Certifying the spin gap of a wheel with 6 spokes in the Hubbard model

The seven sites have one orbital each, and the 12 bonds are 1–2–…–7, 1–6, 1–7, 2–7, 3–7, 4–7 and 5–7. The Hamiltonian is H = −t Σ hᵢⱼ + U Σ nᵢ↑nᵢ↓, where hᵢⱼ = Σσ (c†ᵢσ cⱼσ + h.c.) hops along a bond. Here t = −1 and U = 8, so energies are in units of |t|.

For five electrons in this finite lattice model, E(S) is the lowest energy with total spin S. Which spin lies lowest, and by how much?

Bounds are rounded outwards (lower ones down, upper ones up, after a tiny safety margin that can shift even round values). Gaps and ratios come from the rounded numbers.

The one-electron levels are −2, −1.646, −1 (twice), 1 (twice) and 3.646, so five free electrons leave an open shell, with one in the two orbitals at −1. That level is spanned by |1⟩ − |2⟩ + |4⟩ − |5⟩ and |1⟩ − |3⟩ + |4⟩ − |6⟩.

S | multiplets | free electrons | E(S) ≤ (numerical eigenvector)
1/2 | 490 | −8.29 | −5.447
3/2 | 224 | −7.65 | −5.705
5/2 | 21 | −4.65 | −4.645

The trial states suggest Δ = E(1/2) − E(3/2) ≈ 0.258, but a positive lower bound on Δ needs a lower bound on E(1/2) above −5.705. We minimize ⟨H⟩ over moments for which ⟨A†B⟩ is a positive semidefinite matrix, and verify the dual solution in interval arithmetic. The sector enters as ⟨A†Z⟩ = 0 for Z = Σnᵢ − 5 and the total Sᶻ − S and S⁺, which annihilate a multiplet's top state. Operators that lead to an impossible sector are set to annihilate the state. Moments are averaged over the 12 permutations of the sites that preserve H. Rung 0 draws A and B from 1, cᵢσ, nᵢ, nᵢ↑nᵢ↓, cᵢ↑cᵢ↓ and the spins Sᵢ, and each later rung adds a family, all together with adjoints, spin-rotated images and i ↔ j.

rung | added | moments | seconds | E(1/2) ≥ | E(3/2) ≥ | Δ ≥ | Δ ≤
0 | – | 49 and 49 | 0.07 | −8.001 | −7.646 | −2.296 | 2.199
1 | nᵢ↓cᵢ↑ on the 7 sites | 67 and 67 | 0.08 | −7.072 | −6.303 | −1.367 | 0.856
2 | Sᶻᵢcⱼ↑ + S⁻ᵢcⱼ↓ on the 12 bonds | 168 and 168 | 0.3 | −6.184 | −5.988 | −0.479 | 0.541
3 | Sᶻᵢcₖ↑ + S⁻ᵢcₖ↓ on the 9 pairs i, k two bonds apart | 283 and 283 | 0.6 | −6.027 | −5.898 | −0.322 | 0.451
4 | c†ᵢσ cⱼσ′ and cᵢσ cⱼσ′ on the 12 bonds | 376 and 376 | 0.9 | −6.015 | −5.864 | −0.310 | 0.417
5 | S⁺ᵢcⱼ↓ on the 12 bonds | 497 and 497 | 5.7 | −5.995 | −5.805 | −0.290 | 0.358
6 | Sᶻᵢ(nⱼ↓ − ½)cⱼ↑ + S⁻ᵢ(nⱼ↑ − ½)cⱼ↓ on the 12 bonds | 726 and 726 | 16 | −5.761 | −5.754 | −0.056 | 0.307
7 | nᵢcⱼ↑ on the 12 bonds | 964 and 964 | 35 | −5.721 | −5.725 | −0.016 | 0.278

No rung proves Δ > 0: the last leaves 0.274 between the bounds on E(1/2), which is 1.1 times the expected gap. Here the sectors are small enough for verified Cholesky factorizations of H − E. With the numerical eigenvectors they give −5.4477 ≤ E(1/2) ≤ −5.4476 and −5.7052 ≤ E(3/2) ≤ −5.7051, so 0.2574 ≤ Δ ≤ 0.2576. They also give E(S) ≥ −4.6458 for every remaining spin, so the ground state is a quartet. The differences of each rung's two lower bounds, −0.769, −0.196, −0.129, −0.151, −0.190, −0.007 and 0.004 from rung 1 on, are only estimates, and rungs 1, 2, 3, 4, 5 and 6 have the sign opposite to the trial states'.

Fixing Sᶻ = 1/2 alone could never prove this order, since the quartet has such a component too. At rung 7 the bound with no condition on the spin is −5.852, against −5.721 for S = 1/2.

Some uncertified moments at rung 7, beside the symmetry-averaged trial states', are:

moment | S = 1/2, optimum | S = 1/2, trial | S = 3/2, optimum | S = 3/2, trial
⟨Sᶻ₁⟩ | 0.052 | 0.045 | 0.192 | 0.192
⟨Sᶻ₇⟩ | 0.189 | 0.228 | 0.345 | 0.346
⟨h₁₂⟩ | −0.645 | −0.592 | −0.690 | −0.691
⟨h₁₇⟩ | −0.429 | −0.451 | −0.368 | −0.367
electrons per orbital at −2.000 | 1.627 | 1.626 | 1.619 | 1.623
electrons per orbital at −1.646 | 1.134 | 1.178 | 1.014 | 1.013
electrons per orbital at −1.000 | 0.933 | 0.877 | 0.977 | 0.975
electrons per orbital at 1.000 | 0.154 | 0.175 | 0.188 | 0.187
electrons per orbital at 3.646 | 0.065 | 0.092 | 0.037 | 0.040

For other values of U the first rungs give these lower bounds on Δ.

U | E(3/2) ≤ | E(1/2) ≤ | difference | rung 1 | rung 2 | rung 3 | rung 4 | rung 5 | rung 6 | rung 7
−8 | −14.129 | −20.303 | −6.174 | −7.693 | −7.504 | −7.239 | −7.088 | −6.902 | −6.863 | −6.777
−2 | −8.944 | −10.601 | −1.657 | −2.219 | −2.086 | −1.943 | −1.885 | −1.857 | −1.845 | −1.805
1 | −7.147 | −7.421 | −0.274 | −0.512 | −0.421 | −0.322 | −0.319 | −0.315 | −0.312 | −0.308
2 | −6.753 | −6.801 | −0.048 | −0.695 | −0.379 | −0.186 | −0.180 | −0.175 | −0.147 | −0.138
4 | −6.219 | −6.090 | 0.129 | −1.033 | −0.418 | −0.226 | −0.218 | −0.210 | −0.093 | −0.068
16 | −5.351 | −4.992 | 0.359 | −1.591 | −0.512 | −0.392 | −0.375 | −0.344 | −0.022 | 0.030